16 s and d bosons between the U(5), O(6) and SU(3) limits: the lowest L = 0 level

In the interacting boson model of a nucleus, 16 bosons occupy one s and five d states. With n_d the number of d bosons, d̃_m = (−1)^m d_(−m) and T_k = [d† × d̃] coupled to rank k,
H = 12 n_d − Q·Q, Q = d†s + s†d̃ − 0.6 (√7/2) T₂,
in units of the quadrupole strength. Bound E, the lowest energy with angular momentum L = 0.

After allowing for any numerical error, bounds are rounded outwards (lower ones down, upper ones up), and gaps come from the printed numbers. In the pair matrices, diagonal elements are rounded down, and the others away from zero.

Q = 0.4 Q′ + 0.6 Q″ mixes generators of O(6) and SU(3), so Q·Q = 0.4 Q′·Q′ + 0.6 Q″·Q″ − 0.42 T₂·T₂. In the labels σ of O(6) and τ of O(5), Q′·Q′ = σ(σ + 4) − τ(τ + 3), while Q″·Q″ = C/2 − 3L(L + 1)/8 with the SU(3) Casimir C = λ² + μ² + λμ + 3λ + 3μ, and T₂·T₂ = [4n_d(n_d + 5) − 4τ(τ + 3) + L(L + 1)]/14. So at L = 0, H = f − 0.4 σ(σ + 4) − 0.3 C, with f = 12.6 n_d + 0.12 n_d² + 0.28 τ(τ + 3), and E is at least the sum of the parts' minima. This L allows τ = 0, 3, 6, 9, 12, … with n_d = τ, τ + 2, …, and f is least at n_d = 0, τ = 0. With σ ≤ 16 and C ≤ 32·35 (at λ = 32, μ = 0), E ≥ 0 − 128 − 336 ≥ −464.00. The first two parts both conserve τ, and together are tridiagonal in n_d, since σ(σ + 4) = 16·20 − P†P with P = d̃·d̃ − s². At τ = 0 the diagonal is (−32, −25.52, −11.68, 9.52, 38.08, 74, 117.28, 167.92, 225.92) and the off-diagonal −0.4·(√2400, √5096, √7128, √7920, √7280, √5400, √2856, √608), with no eigenvalue below −63.19. Next, τ = 3 has none below −44.81, τ = 6 none below −11.44 and τ = 9 none below 35.01, nor do the remaining τ. So E ≥ −63.19 − 336 ≥ −399.19.

H is also a sum over 120 pairs, once one-body terms are shared among 15 partners. On the pair states (s², d²) of spin 0, (sd, d²) of spin 2 and d² of spin 4, the pair Hamiltonian, rounded so that its lowest eigenvalues can only fall, is [−0.6667, −4.4722; −4.4722, 0.1226], [−1.642, 2.245; 2.245, 1.6526] and 1.0226, with lowest eigenvalues ≥ −4.7617, −2.7793 and 1.0226. So E ≥ 120·(−4.7617) ≥ −571.41. Fixing ⟨L·L⟩ = 0 gives −366.74. That optimum is no state, since its unrounded moments give ⟨|d†s − s†d̃|²⟩ ≈ −293 and ⟨T₃·T₃⟩ ≈ −44.

Squares of one-body operators can't be negative, so they can be subtracted from H first, as can any multiple of L·L, which vanishes in this sector. The best choice, rounded, is O₁†·O₁ + 0.22 T₃·T₃ + 0.423 L·L, with O₁ = −0.23 d†s + 0.31 s†d̃ + 0.06 (√7/2) T₂. The pair matrices become [−0.702, −4.1533; −4.1533, 5.4089], [−2.0052, 2.2361; 2.2361, 3.4482] and −2.8021, with lowest eigenvalues ≥ −2.8027, −2.8049 and −2.8021. So E ≥ 120·(−2.8049) ≥ −336.59. Unrounded, the bound is −336.44. Reoptimized, it falls to −337.88 without the squares of rank 2 and −336.71 without T₃·T₃, while any other one kind can be left out to these digits.

The lowest L = 0 states of the three symmetry limits, and diagonalization (915 states), give upper bounds. The relaxations' moments are uncertified.
source | bound on E | ⟨n_d⟩ | ⟨n_d²⟩ | ⟨Q·Q⟩
U(5) vibrator | ≤ −79.99 | 0 | 0 | 80.00
O(6) γ-soft rotor | ≤ −251.41 | 7.06 | 54.26 | 336.12
SU(3) rotor | ≤ −302.97 | 10.32 | 110.34 | 426.85
diagonalization | ≤ −332.61 | 7.79 | 64.98 | 426.06
with squares (40 ms) | ≥ −336.44 | 7.63 | 65.70 | 427.99
pairs and L·L (20 ms) | ≥ −366.74 | 6.30 | 100.74 | 442.29
So −336.44 ≤ E ≤ −332.61, with the lower bound from the unrounded squares, which aren't printed. Relative to the quadrupole energy 426.06, the gaps are 31% for the separate Casimirs, 16% for the tridiagonal bound, 8.0% for pairs with ⟨L·L⟩ fixed and 0.90% with squares.

Two lower bounds and the upper bound, for even L up to 8:
L | tridiagonal | with squares | E ≤
0 | −399.19 | −336.44 | −332.61
2 | −393.38 | −333.90 | −329.78
4 | −383.64 | −327.95 | −323.20
6 | −370.10 | −318.53 | −312.93
8 | −352.87 | −305.57 | −299.05
E(2) − E(0) lies between −1.29 and 6.66, so these bounds don't order the two.